The best shape of cluster for the site-dependent Hubbard model on the simple cubic lattice at n = 1

Spin-½ electrons move on an infinite three-dimensional lattice with sites A and B in each cell. Each cell's bonds, with the far end's cell offset in brackets, are A–B, B–A(1,0,0), B–A(0,1,0), B–A(0,0,1), B–A(0,1,1), A–B(1,−1,−1). Each site has six bonds.

  H = −Σ_bonds t T_ij + Σ_sites (U/2) q_i²,

with T_ij = Σ_σ (c†_iσ c_jσ + h.c.) and q_i = n_i − 1. Here t = 1; U = 0 on A; U = 2 on B. There is n = 1 electron per site, and e is the ground-state energy per site.

Which of these clusters of four sites gives the highest lower bound on e? Sites are named by position, so B100 is site B of cell (1,0,0).
  (a) A011 B011 A012 B100
  (b) A000 B000 A001 A100
  (c) B010 A011 B011 B100
  (d) A011 B011 B100 A111

Bounds are rounded outwards (lower ones down, upper ones up), and a tiny safety margin can shift even round values. Gaps come from the printed numbers.

Averaging a ground state over the lattice's symmetries keeps its energy and gives equivalent terms equal means. So if a cluster operator h has the same total coefficient, for each type of term, as one cell of H, then 2e = ⟨h⟩, which is at least the lowest level λ of h over all sectors of particle number and Sᶻ. Particle–hole symmetry makes a chemical potential unnecessary. A cluster's means refer to the lowest state of h, or to a mixture if there are several. A cell has six bonds, so with the sites numbered as listed, equal weights are:
cluster | bonds | shape | weight of a bond | of a site (A, B)
(a) | 12 14 23 | path | 2 | 1/2, 1/2
(b) | 12 23 24 | star | 2 | 1/3, 1
(c) | 12 23 24 | star | 2 | 1, 1/3
(d) | 12 13 24 34 | 4-ring | 3/2 | 1/2, 1/2

Upper bounds come from trial states. Uncorrelated sites, filled at random so as to minimize just the on-site terms, have energy 0. A Hartree–Fock state with no appreciable local spins and about equal densities on equivalent sites gives e ≤ −1.7510. Separate rods holding 2/3 of the bonds, in matrix-product states of bond dimension 50, give e ≤ −1.3514. A gap is the distance from a lower bound to −1.7510, relative to the energy 1.7510 gained over the uncorrelated sites.

N lists the particle numbers in one optimal mixture, with uncertified probabilities.
cluster | equal weights | optimized weights | gap | N | seconds
(a) | −4.2299 | −4.0001 | 128% | 4 | 0.1
(b) | −3.2232 | −3.2232 | 84% | 2 (0.10), 3 (0.20), 4 (0.40), 5 (0.20), 6 (0.10) | <0.1
(c) | −3.3289 | −3.3289 | 90% | 4 | <0.1
(d) | −2.8207 | −2.8207 | 61% | 3 (0.25), 4 (0.50), 5 (0.25) | <0.1

Cluster (d) is best either way. Here a cluster with more bonds always gives the better optimized bound. Reweighting helps (a) most, by 0.2298.

The weights of (a) round to
  h = −3 T_12 − 3 T_23 + q_2².
With 0, 1, 2, … electrons the lowest levels are about 1.00, −3.77, −8.000, −8.000, −8.000, −8.000, −8.000, −3.77, 1.00. The proved minimum gives e ≥ −8.0001/2 ≥ −4.0001.

For (d) the weights round to
  h = −6(T_12 + T_13 + T_24 + T_34)/4 + (q_2² + q_3²)/2.
The levels are about 1.00, −2.26, −5.39, −5.641, −5.641, −5.641, −5.39, −2.26, 1.00. The proved minimum gives e ≥ −5.6413/2 ≥ −2.8207.

The gap 1.0697 of (d) splits among the terms of H by the difference of their uncertified means:
term | coefficient per site | mean in the bound | in the best trial state | part of the gap
T_ij | −3 | 0.9974 | 0.6670 | 0.991
q_i² on B | 0.5 | 0.3430 | 0.5000 | 0.079

Two shapes can share H, each adding its own λ. Pairing (d) with (a), (b) or (c) gains nothing at this precision.

Result: −2.8207 ≤ e ≤ −1.7510, a gap of 61%. The lower bound comes from cluster (d), as worked above.

With U set to zero, the optimized bounds become (a) −4.2427, (b) −3.4642, (c) −3.4642 and (d) −3.0001, so the lead is unchanged.